The first gap of the optical superlattice 0.8 cos 2x + cos 4x + 1.5 cos 8x

An atom on the infinite line has H = −d²/dx² + V with V = 0.8 cos 2x + cos 4x + 1.5 cos 8x, of period π, in recoil units. Bound the gap between bands 1 and 2.

Bounds are rounded outwards (lower ones down, upper ones up). Percentages, and bounds on the gap for this V, come from the printed numbers.

V is even, so by Floquet theory gap n lies between the levels aₙ and bₙ that grow out of cos nx and sin nx. Here they are a₁ and b₁, of antiperiod π. Subdividing the period proves V ≥ v = −2.11, against −3.3 from the amplitudes alone.

a₁ is the lowest level among cos x, cos 3x, cos 5x, …, where
V cos x = 0.4 cos x + 0.9 cos 3x + 0.5 cos 5x + 0.75 cos 7x + 0.75 cos 9x
V cos 3x = 0.9 cos x + 1.15 cos 5x + 0.5 cos 7x + 0.75 cos 11x
V cos 5x = 0.5 cos x + 1.15 cos 3x + 0.4 cos 7x + 0.5 cos 9x + 0.75 cos 13x
Twice the mean of f(H − E)g, for f and g up to cos 5x, is the matrix

  [1.4 − E, 0.9, 0.5]
  [0.9, 9 − E, 1.15]
  [0.5, 1.15, 25 − E]

At E = 1.29 its pivots in Gaussian elimination (exact in sign) are 0.110, 0.346 and −3.53. As one is negative, min–max gives a₁ < 1.29. On the omitted waves H − E ≥ q² + v − E, where q ≥ 7 is the wave number. So the Schur complement is at least the matrix minus Σ uuᵀ/(q² + v − E), with u each wave's column of couplings. For the lower bound take E = 1.271:

omitted | u | denominator
cos 7x | (0.75, 0.5, 0.4) | 49 − 2.11 − 1.271 = 45.619
cos 9x | (0.75, 0, 0.5) | 81 − 2.11 − 1.271 = 77.619
cos 11x | (0, 0.75, 0) | 121 − 2.11 − 1.271 = 117.619
cos 13x | (0, 0, 0.75) | 169 − 2.11 − 1.271 = 165.619

The entries that change are
(1, 1): 0.129 − 0.5625/45.619 − 0.5625/77.619 ≈ 0.10942
(1, 2): 0.9 − 0.375/45.619 ≈ 0.89178
(1, 3): 0.5 − 0.3/45.619 − 0.375/77.619 ≈ 0.48859
(2, 2): 7.729 − 0.25/45.619 − 0.5625/117.619 ≈ 7.71874
(2, 3): 1.15 − 0.2/45.619 ≈ 1.14562
(3, 3): 23.729 − 0.16/45.619 − 0.25/77.619 − 0.5625/165.619 ≈ 23.71888

The pivots become 0.109, 0.451 and 3.69. As none is negative, a₁ ≥ 1.271.

b₁ is the lowest level among sin x, sin 3x, sin 5x, …, where
V sin x = −0.4 sin x − 0.1 sin 3x + 0.5 sin 5x − 0.75 sin 7x + 0.75 sin 9x
V sin 3x = −0.1 sin x − 0.35 sin 5x + 0.5 sin 7x + 0.75 sin 11x
V sin 5x = 0.5 sin x − 0.35 sin 3x + 0.4 sin 7x + 0.5 sin 9x + 0.75 sin 13x
Up to sin 5x the matrix is

  [0.6 − E, −0.1, 0.5]
  [−0.1, 9 − E, −0.35]
  [0.5, −0.35, 25 − E]

At E = 0.589 its pivots are 0.0110, 7.50 and −0.663. As one is negative, b₁ < 0.589. For the lower bound take E = 0.569:

omitted | u | denominator
sin 7x | (−0.75, 0.5, 0.4) | 49 − 2.11 − 0.569 = 46.321
sin 9x | (0.75, 0, 0.5) | 81 − 2.11 − 0.569 = 78.321
sin 11x | (0, 0.75, 0) | 121 − 2.11 − 0.569 = 118.321
sin 13x | (0, 0, 0.75) | 169 − 2.11 − 0.569 = 166.321

The entries that change are
(1, 1): 0.031 − 0.5625/46.321 − 0.5625/78.321 ≈ 0.011674
(1, 2): −0.1 + 0.375/46.321 ≈ −0.091904
(1, 3): 0.5 + 0.3/46.321 − 0.375/78.321 ≈ 0.501689
(2, 2): 8.431 − 0.25/46.321 − 0.5625/118.321 ≈ 8.420849
(2, 3): −0.35 − 0.2/46.321 ≈ −0.354318
(3, 3): 24.431 − 0.16/46.321 − 0.25/78.321 − 0.5625/166.321 ≈ 24.420972

The pivots become 0.0117, 7.70 and 1.18. As none is negative, b₁ ≥ 0.569.

So 0.682 ≤ a₁ − b₁ ≤ 0.721. With other numbers of waves in each sector:

waves | b₁ | a₁ | uncertainty/gap | time
1 | [0.567, 0.601] | [1.22, 1.41] | 32% | 2 ms
2 | [0.568, 0.599] | [1.271, 1.295] | 7.8% | 2 ms
3 | [0.569, 0.589] | [1.271, 1.290] | 5.6% | 2 ms
4 | [0.5699, 0.5771] | [1.2725, 1.2796] | 2.0% | 2 ms
5 | [0.5701153, 0.5701198] | [1.272713, 1.272793] | 0.012% | 3 ms
6 | [0.5701154, 0.5701186] | [1.2727151, 1.2727173] | 0.00077% | 2 ms

The gap therefore lies in [0.7025965, 0.7026019].

A band's Wannier function is centred on x = 0 if its two edges have the same parity, and on π/2 otherwise (Kohn, Zak). Certified with up to 24 waves, and rounded outwards:

band | bottom | top | centre
1 | a₀ ≥ −0.113 | b₁ ≤ 0.571 | π/2
2 | a₁ ≥ 1.272 | b₂ ≤ 3.479 | π/2
3 | a₂ ≥ 4.497 | b₃ ≤ 8.982 | π/2

Changing one amplitude:

amplitude of cos 8x | a₁ − b₁
−1.5 | [0.692, 0.693]
0 | [0.697, 0.698]
0.75 | [0.700, 0.701]
1.5 | [0.702, 0.703]
3 | [0.706, 0.707]
4.5 | [0.710, 0.711]